Three strictly correlated electrons in a nanocrystal of 14 cubes

In continuous space, the density ρ is constant on unit cubes, listed with their lowest corners: A (2,0,0) 0.05, B (0,1,0) 0.35, C (1,1,0) 0.2, D (2,1,0) 0.1, E (0,2,0) 0.45, F (2,0,1) 0.1, G (3,0,1) 0.05, H (0,1,1) 0.35, J (1,1,1) 0.2, K (2,1,1) 0.1, L (0,2,1) 0.45, M (1,2,1) 0.25, P (2,2,1) 0.15, Q (1,1,2) 0.2. Pairs at distance d repel with w = 1/√(d² + 1). V is the least mean repulsion of any plan, a joint distribution of the 3 positions with density ρ.

Bounds on V are rounded outwards (lower ones down, upper ones up), and the constant κ is rounded up. Gaps come from the printed numbers.

With ∫rρ = (3.5, 5.6, 3.55) and ∫r²ρ = 23.60, the mean d² of a pair is at most (23.60 − 56.21/3) ≈ 4.86, which would need a fixed centre of mass. As w is falling and convex in d², V ≥ 1.239.

A plan on cell centres becomes a continuous one, with the same distances, when all particles slide together across their cells. This one gives V ≤ 1.461:
probability | cells | d² | repulsion, rounded
0.05 | AEM | 8, 6, 2 | 0.3333 + 0.3780 + 0.5774 = 1.2887
0.05 | BFM | 6, 3, 5 | 0.3780 + 0.5000 + 0.4082 = 1.2862
0.05 | BGM | 11, 3, 8 | 0.2887 + 0.5000 + 0.3333 = 1.1220
0.2 | BJL | 2, 2, 2 | 0.5774 + 0.5774 + 0.5774 = 1.7322
0.05 | BKL | 5, 2, 5 | 0.4082 + 0.5774 + 0.4082 = 1.3938
0.2 | CLQ | 3, 4, 3 | 0.5000 + 0.4472 + 0.5000 = 1.4472
0.1 | DEH | 5, 5, 2 | 0.4082 + 0.4082 + 0.5774 = 1.3938
0.05 | EFM | 9, 2, 5 | 0.3162 + 0.5774 + 0.4082 = 1.3018
0.05 | EHK | 2, 6, 4 | 0.5774 + 0.3780 + 0.4472 = 1.4026
0.05 | EHM | 2, 2, 2 | 0.5774 + 0.5774 + 0.5774 = 1.7322
0.15 | EHP | 2, 5, 5 | 0.5774 + 0.4082 + 0.4082 = 1.3938

For a lower bound, take any plan and round each coordinate up or down at random, independently and without bias, to a mesh of spacing h. That adds a variance of h²/6 on average, so if w″ ≤ κ the repulsion rises by at most κh²/6 for each pair and axis, or 3κh²/2 in all. Here w″ peaks at d² = 1.5, and κ = 0.203 suffices. Whatever the plan, each cell's weight goes equally to its corners, giving node occupations m. So for any potential u on the nodes, the rounded plan costs at least the mesh bound, Σmu + min(repulsion − Σu), minimized over all their configurations. For h = 1, with an optimal u rounded:
y = 0, z = 0, x = 2, 3: m = 0.00625, 0.00625; u = 0.18, 0.091
y = 1, z = 0, x = 0, 1, 2, 3: m = 0.04375, 0.06875, 0.04375, 0.01875; u = 0.329, 0.42, 0.337, 0.176
y = 2, z = 0, x = 0, 1, 2, 3: m = 0.1, 0.125, 0.0375, 0.0125; u = 0.405, 0.521, 0.409, 0.215
y = 3, z = 0, x = 0, 1: m = 0.05625, 0.05625; u = 0.311, 0.393
y = 0, z = 1, x = 2, 3, 4: m = 0.01875, 0.025, 0.00625; u = 0.236, 0.127, 0.014
y = 1, z = 1, x = 0, 1, 2, 3, 4: m = 0.0875, 0.1375, 0.09375, 0.05, 0.00625; u = 0.434, 0.572, 0.442, 0.236, 0.07
y = 2, z = 1, x = 0, 1, 2, 3: m = 0.2, 0.28125, 0.125, 0.04375; u = 0.556, 0.747, 0.56, 0.284
y = 3, z = 1, x = 0, 1, 2, 3: m = 0.1125, 0.14375, 0.05, 0.01875; u = 0.415, 0.541, 0.419, 0.215
y = 0, z = 2, x = 2, 3, 4: m = 0.0125, 0.01875, 0.00625; u = 0.205, 0.108, 0
y = 1, z = 2, x = 0, 1, 2, 3, 4: m = 0.04375, 0.09375, 0.075, 0.03125, 0.00625; u = 0.358, 0.457, 0.373, 0.205, 0.047
y = 2, z = 2, x = 0, 1, 2, 3: m = 0.1, 0.18125, 0.1125, 0.03125; u = 0.444, 0.582, 0.452, 0.241
y = 3, z = 2, x = 0, 1, 2, 3: m = 0.05625, 0.0875, 0.05, 0.01875; u = 0.336, 0.44, 0.35, 0.186
y = 1, z = 3, x = 1, 2: m = 0.025, 0.025; u = 0.241, 0.209
y = 2, z = 3, x = 1, 2: m = 0.025, 0.025; u = 0.301, 0.244
Rounded down, Σmu is 1.3667 and the minimum is −0.1543, with particles at (1, 1, 0), (1, 3, 1) and (1, 1, 2).

Finer meshes, with upper bounds from sliding plans across cells of side h (the best of which stands for V in gap/V), give
h | nodes | mesh bound | 3κh²/2, rounded up | V ≥ | V ≤ | gap/V | time
1 | 48 | 1.212 | 0.305 | 0.907 | 1.461 | 41% | 0.04 s
1/2 | 225 | 1.297 | 0.077 | 1.220 | 1.359 | 10% | 1 s
None of these lower bounds beats the first one, from the moments.

Averages over the finest plan (uncertified):
one electron in | the others' centre | nearest neighbour
A, around (2.5, 0.5, 0.5) | (0.8, 2.2, 1.2) | 2.5
B, around (0.5, 1.5, 0.5) | (1.5, 2.0, 1.5) | 1.6
C, around (1.5, 1.5, 0.5) | (1.0, 2.1, 1.7) | 1.6
D, around (2.5, 1.5, 0.5) | (0.6, 2.1, 1.2) | 2.2
E, around (0.5, 2.5, 0.5) | (1.5, 1.6, 1.5) | 1.6
F, around (2.5, 0.5, 1.5) | (0.8, 2.2, 1.1) | 2.4
G, around (3.5, 0.5, 1.5) | (0.8, 2.1, 1.1) | 2.8
H, around (0.5, 1.5, 1.5) | (1.5, 2.1, 0.9) | 1.6
J, around (1.5, 1.5, 1.5) | (0.8, 2.1, 0.9) | 1.7
K, around (2.5, 1.5, 1.5) | (0.5, 2.1, 0.9) | 2.1
L, around (0.5, 2.5, 1.5) | (1.5, 1.5, 1.1) | 1.6
M, around (1.5, 2.5, 1.5) | (0.9, 1.5, 0.9) | 1.6
P, around (2.5, 2.5, 1.5) | (0.6, 1.8, 1.1) | 2.1
Q, around (1.5, 1.5, 2.5) | (0.9, 2.0, 0.8) | 1.9